Casimir inequalities for a spin-(½, 1, ½) Heisenberg strip with three sites, one triangle and two squares per cell

Each cell n ∈ ℤ has spins aₙ, bₙ and cₙ of lengths ½, 1 and ½ (ħ = 1), and

H = Σₙ [2 (aₙ·bₙ + bₙ·cₙ + bₙ·cₙ₊₁) + 3 (aₙ·cₙ + aₙ·aₙ₊₁ + cₙ·aₙ₊₂)].

Bound the ground-state energy per cell, e, in exact rationals by adding angular momenta.

Bounds and percentage ranges are rounded outwards (lower ends down, upper ends up), but a fraction's decimal after ≈ is rounded to the nearest. The gap and percentages come from the printed bounds.

Averaged over n, let x = ⟨aₙ·bₙ⟩, y = ⟨aₙ·cₙ⟩, z = ⟨aₙ·aₙ₊₁⟩, u = ⟨bₙ·cₙ⟩, v = ⟨bₙ·cₙ₊₁⟩ and w = ⟨cₙ·aₙ₊₂⟩, so that e = 2x + 3y + 3z + 2u + 2v + 3w. A block here is two groups of spins, with one coupling inside each and one between them. The pairs in a group of total length A add up to [A(A + 1) − Σs(s + 1)]/2, and groups of lengths A ≥ B have a scalar product in [−B(A + 1), AB]. A block's lowest level is a linear inequality on the means, and a linear program combines these.

Single bonds give x ≥ −1, y ≥ −3/4, z ≥ −3/4, u ≥ −1, v ≥ −1 and w ≥ −3/4, so e ≥ −2 − 9/4 − 9/4 − 2 − 2 − 9/4 = −51/4 = −12.75.

Blocks of three spins:
- With a₁ + c₁ of length 0 or 1, b₁·(a₁ + c₁) + 2 a₁·c₁ is at least 0 − 3/2 = −3/2 or −2 + 1/2 = −3/2, so x + 2y + u ≥ −3/2 (the last optimum had −7/2).
- a₃·(c₁ + b₃) ≥ −½×(3/2 + 1), so x + w ≥ −5/4 (was −7/4).
- a₂·(a₁ + a₃) ≥ −½×(1 + 1), so z ≥ −1/2 (was −3/4).
- a₃·(c₁ + a₂) ≥ −½×(1 + 1), so z + w ≥ −1 (was −3/2).
- c₂·(b₁ + b₂) ≥ −½×(2 + 1), so u + v ≥ −3/2 (was −2).
- c₂·(b₁ + a₄) ≥ −½×(3/2 + 1), so v + w ≥ −5/4 (was −7/4).
Then e = (3/2)(x + 2y + u) + (1/2)(x + w) + 2z + (z + w) + (1/2)(u + v) + (3/2)(v + w) ≥ −9/4 − 5/8 − 1 − 1 − 3/4 − 15/8 = −15/2 = −7.5. An optimal point is x = −3/4, y = 0, z = −1/2, u = −3/4, v = −3/4, w = −1/2.

Blocks of four spins:
- a₂·(a₁ + b₂ + a₃) ≥ −½×(2 + 1), so x + 2z ≥ −3/2 (was −7/4).
- a₃·(c₁ + a₂ + a₄) ≥ −½×(3/2 + 1), so 2z + w ≥ −5/4 (was −3/2).
- c₂·(b₁ + b₂ + a₄) ≥ −½×(5/2 + 1), so u + v + w ≥ −7/4 (was −2).
Then e = (3/2)(x + 2y + u) + (1/2)(x + 2z) + (2z + w) + (1/2)(u + v + w) + (3/2)(v + w) ≥ −9/4 − 3/4 − 5/4 − 7/8 − 15/8 = −7. An optimal point is x = −2/3, y = −1/6, z = −5/12, u = −1/2, v = −5/6, w = −5/12. Such blocks of five or six gain nothing in x, y, z, u, v and w alone.

Bring in the uncoupled p = ⟨cₙ·aₙ₊₁⟩ and q = ⟨cₙ·cₙ₊₁⟩, which must cancel in the end:
- With a₁ + c₁ of length 0 or 1, 2 (a₁ + c₁)·(b₁ + a₂) + 5 a₁·c₁ is at least 0 − 15/4 = −15/4 or −5 + 5/4 = −15/4, so 2x + 5y + 2z + 2u + 2p ≥ −15/4.
- With b₁ + c₁ of length ½ or 3/2, (a₁ + c₂)·(b₁ + c₁) + b₁·c₁ is at least −1 − 1 = −2 or −5/2 + 1/2 = −2, so x + y + u + v + q ≥ −2.
- a₃·(c₁ + a₂ + b₃ + a₄) ≥ −½×(5/2 + 1), so x + 2z + w ≥ −7/4 (was −23/12).
- With c₁ + a₃ of length 0 or 1, −2 c₂·(c₁ + a₃) + c₁·a₃ is at least 0 − 3/4 = −3/4 or −1 + 1/4 = −3/4, so w − 2p − 2q ≥ −3/4.
Then e = (1/4)(2x + 5y + 2z + 2u + 2p) + (5/8)(x + 2y + u) + (1/2)(x + y + u + v + q) + (3/8)(x + 2z + w) + (7/8)(2z + w) + (3/8)(u + v + w) + (9/8)(v + w) + (1/4)(w − 2p − 2q) ≥ −15/16 − 15/16 − 1 − 21/32 − 35/32 − 21/32 − 45/32 − 3/16 = −55/8 = −6.875. An optimal point is x = −1/2, y = −1/4, z = −3/8, u = −1/2, v = −3/4, w = −1/2, p = 1/8, q = 0.

All two-group blocks of up to six among nine consecutive spins (ordered a₁, b₁, c₁, a₂, …), with 24 unknowns, give e ≥ −5.7594 from 22 inequalities, a separate certificate that is not printed. The uncoupled p and q were picked with hindsight, by trying subsets of the means in this program's certificate.

From above, take products of blocks in which two groups at full length are coupled to their least total spin. The projection theorem gives the moments, and a bond between blocks has their product. Periods of 1, 2 and 3 cells were searched.
- Single spins, repeated every two cells: point a₁, b₂, c₂ up and b₁, c₁, a₂ down. Then x = −1/2, y = −1/4, z = −1/4, u = 1/2, v = −1/2 and w = −1/4, so e ≤ −13/4 = −3.25.
- Pairs, repeated every two cells: couple b₁ with c₂ to total spin ½, pointing down, so that ⟨b₁·c₂⟩ = −1, ⟨bᶻ₁⟩ = −2/3 and ⟨cᶻ₂⟩ = 1/6; likewise b₂ with c₃, pointing up; point a₁ up and a₂ down. Then x = −1/3, y = −1/12, z = −1/4, u = 1/9, v = −1 and w = −1/12, so e ≤ −133/36 ≈ −3.6944.
- Up to four spins, repeated every two cells: couple b₁ with c₂ to total spin ½, pointing down, so that ⟨b₁·c₂⟩ = −1, ⟨bᶻ₁⟩ = −2/3 and ⟨cᶻ₂⟩ = 1/6; couple b₂ + a₃ (spin 3/2) with a₂ + c₃ (spin 1) to total spin ½, pointing up, so that, for example, ⟨a₂·b₂⟩ = −5/6, ⟨a₂·a₃⟩ = −5/12, ⟨bᶻ₂⟩ = 5/9, ⟨aᶻ₃⟩ = 5/18 and ⟨aᶻ₂⟩ = −1/6. Then x = (−5/27 − 5/6)/2 = −55/108, y = (−5/12 − 1/36)/2 = −2/9, z = (−5/108 − 5/12)/2 = −25/108, u = (1/9 + 5/54)/2 = 11/108, v = (−1 − 5/6)/2 = −11/12 and w = (−5/108 − 1/36)/2 = −1/27, so e ≤ −445/108 ≈ −4.1204.

Numerically, locally translation-invariant density matrices on 9 spins certify e ≥ −5.296 (0.6 s for the best cluster tried), and a matrix-product state of bond dimension 32 certifies e ≤ −5.039 (1 s). The gap between the rational bounds −5.7594 (from all two-group blocks) and −445/108 is 1.64, about 33% of |e| ≈ 5.039. By the numerical bounds, the rational lower bound's own error is 28 to 44% of that gap.

The matrix-product state has x = −0.5060, y = −0.1916, z = −0.3011, u = −0.0954, v = −0.8287, w = −0.2339, p = 0.1066 and q = 0.0275 (uncertified). Its excess over −55/8 is the sum of each inequality's slack times its multiplier:

inequality | slack | multiplier | product
2x + 5y + 2z + 2u + 2p ≥ −15/4 | 1.2002 | 1/4 | 0.3001
x + 2y + u ≥ −3/2 | 0.5154 | 5/8 | 0.3221
x + y + u + v + q ≥ −2 | 0.4058 | 1/2 | 0.2029
x + 2z + w ≥ −7/4 | 0.4079 | 3/8 | 0.1530
2z + w ≥ −5/4 | 0.4139 | 7/8 | 0.3622
u + v + w ≥ −7/4 | 0.5920 | 3/8 | 0.2220
v + w ≥ −5/4 | 0.1874 | 9/8 | 0.2108
w − 2p − 2q ≥ −3/4 | 0.2479 | 1/4 | 0.0620

These products, from the rounded means, add up to 1.8351.

With coupling J on the y, z and w bonds, e = 2x + Jy + Jz + 2u + 2v + Jw. Keep to coupled pairs. Other blocks then matter too:
- With b₁ + c₁ of length ½ or 3/2, 3 a₁·(b₁ + c₁) + b₁·c₁ is at least −9/4 − 1 = −13/4 or −15/4 + 1/2 = −13/4, so 3x + 3y + u ≥ −13/4.
- c₁·(a₁ + a₃) ≥ −½×(1 + 1), so y + w ≥ −1.
- c₂·(b₁ + a₂ + a₄) ≥ −½×(2 + 1), so y + v + w ≥ −3/2.

J | optimal x, y, z, u, v, w | e ≥
0 to 4/3 | −1, 1/12, −1/4, −1/2, −1, −1/4 | −5 − (5/12)J
4/3 to 2 | −5/6, −1/12, −1/3, −1/2, −1, −1/4 | −14/3 − (2/3)J
2 to 4 | −1/2, −1/4, −1/2, −1/2, −1, −1/4 | −4 − J
4 to 8 | −1/2, −1/4, −1/4, −1/2, −1/2, −3/4 | −3 − (5/4)J